Ground-state phase diagram of the Ising model on the stuffed honeycomb lattice

The infinite stuffed honeycomb lattice consists of the integer points (x, y), of type A where x − y is divisible by 3 and B elsewhere, with metric R² = x² + xy + y². Each site has a spin σ = ±1, and H = Σ J σᵢσⱼ + Σ Y σᵢσⱼσₖσₗ, counting each pair once, with couplings labelled by symmetry class. Y acts on every image of the rhombus (0,0), (1,0), (0,1), (1,1) (1 per site).

class | R² | example | pairs per site
1 | 1 | (0,0) to (1,0), A–B | 2
1′ | 1 | (1,0) to (0,1), B–B | 1
2′ | 3 | (0,0) to (1,1), A–A | 1

Bound the ground-state energy per site, E₀, for all real J₁, J₁′, J₂′ and Y.

With spatial averages C = ⟨σᵢσⱼ⟩ and U = ⟨σᵢσⱼσₖσₗ⟩, the energy per site is E = 2J₁C₁ + J₁′C₁′ + J₂′C₂′ + YU. An inequality that holds in every state of a small cluster can be averaged over all the cluster's symmetry images. That makes it a linear constraint on these moments in any configuration, periodic or not. Below, a, b, c, … are the values on a cluster's sites, in order, and brackets give the classes of their pairs.

On the equilateral triangle a (2,−1), b (0,0), c (1,1) [all pairs in class 2′], ⟨(a+b+c)²⟩ = 3 + 6C₂′ ≥ 1, as the sum is odd, so L₁ = 1 + 3C₂′ ≥ 0.
On the rhombus a (0,0), b (1,0), c (0,1), d (1,1), add these lines, whose means follow the arrows:
  −bc → −C₁′
  −ad → −C₂′
  abcd → U
Over 2⁴ states the least sum is −1, so L₂ = 1 − C₁′ − C₂′ + U ≥ 0.
On the sites of L₂, add:
  −bc → −C₁′
  ad → C₂′
  −abcd → −U
Over 2⁴ states the least sum is −1, so L₃ = 1 − C₁′ + C₂′ − U ≥ 0.
On the sites of L₂, add:
  bc → C₁′
  −ad → −C₂′
  −abcd → −U
Over 2⁴ states the least sum is −1, so L₄ = 1 + C₁′ − C₂′ − U ≥ 0.
On the rhombus a (0,0), b (1,0), c (0,1), d (1,1) [ab, ac, bd, cd in class 1; bc in 1′; ad in 2′; abcd in U], ⟨(1−a)(1+b)(1+c)(1−d) + (1+a)(1−b)(1−c)(1+d)⟩ = 2 − 8C₁ + 2C₁′ + 2C₂′ + 2U, so L₅ = 1 − 4C₁ + C₁′ + C₂′ + U ≥ 0.
On the sites of L₅, ⟨(1−a)(1−b)(1−c)(1−d) + (1+a)(1+b)(1+c)(1+d)⟩ = 2 + 8C₁ + 2C₁′ + 2C₂′ + 2U, so L₆ = 1 + 4C₁ + C₁′ + C₂′ + U ≥ 0.

These enclose a polytope with 9 vertices. As E is linear, its least value at a vertex bounds E₀ from below.

vertex | k with Lₖ = 0 | C₁ | C₁′ | C₂′ | U | E
I | 2, 3, 4, 5 | 1 | 1 | 1 | 1 | 2J₁ + J₁′ + J₂′ + Y
II | 2, 4, 5, 6 | 0 | −1 | 1 | −1 | J₂′ − J₁′ − Y
III | 2, 3, 4, 6 | −1 | 1 | 1 | 1 | J₁′ + J₂′ + Y − 2J₁
IV | 1, 3, 4, 5 | 1/3 | −1/3 | −1/3 | 1 | (2J₁ − J₁′ − J₂′ + 3Y)/3
V | 1, 2, 5, 6 | 0 | 1/3 | −1/3 | −1 | (J₁′ − J₂′ − 3Y)/3
VI | 1, 4, 5, 6 | 0 | −1 | −1/3 | 1/3 | (Y − 3J₁′ − J₂′)/3
VII | 1, 3, 4, 6 | −1/3 | −1/3 | −1/3 | 1 | (3Y − 2J₁ − J₁′ − J₂′)/3
VIII | 1, 2, 3, 5 | 1/3 | 1 | −1/3 | −1/3 | (2J₁ + 3J₁′ − J₂′ − Y)/3
IX | 1, 2, 3, 6 | −1/3 | 1 | −1/3 | −1/3 | (3J₁′ − 2J₁ − J₂′ − Y)/3

Periodic structures realize these:
I: σ = +1 everywhere.
II: σ = −1 only where x − y ≡ 1 mod 3 (3-site cell).
III: σ = −1 on type A and σ = +1 on type B.
IV: σ = −1 only where x − y ≡ 0, 1, 5 mod 6 (6-site cell).
V: σ = −1 only where x − y ≡ 0, 4, 5 mod 6 (6-site cell).
VI: σ = −1 only where x − y ≡ 0, 2, 5 mod 6 (6-site cell).
VII: σ = −1 only where x + y ≡ 0 mod 2 (6-site cell).
VIII: σ = +1 only at (0,0), with periods (3,0), (0,3) (9-site √3×√3 cell).
IX: σ = +1 only at (0,0), (2,2), with periods (3,0), (0,3) (9-site √3×√3 cell).

As all 9 are realized, the bound is always exact. A realized vertex is a ground state wherever no adjacent vertex (in brackets) is lower, for example:
VII: J₁′ + J₂′ ≥ J₁ (III), J₁ ≥ 0 (IV), J₁ ≥ J₁′ + Y (VI), J₁′ ≥ Y (IX).
VIII: J₁ + J₂′ + Y ≥ 0 (I), Y ≥ J₁′ (IV), J₁ + J₁′ + Y ≤ 0 (V), J₁ ≤ 0 (IX).
IX: J₂′ + Y ≥ J₁ (III), J₁ ≥ J₁′ + Y (V), Y ≥ J₁′ (VII), J₁ ≥ 0 (VIII).

The last table starts from the box in which each moment has its own range, and admits the Lₖ by cluster size. It counts the region's vertices and those that a structure realizes. The searches whose results were kept took 0.5 s.

inequalities | vertices | realized | relative volume
none | 16 | 2 | 13.5
up to 3 sites | 16 | 2 | 9.00
up to 4 sites | 9 | 9 | 1.00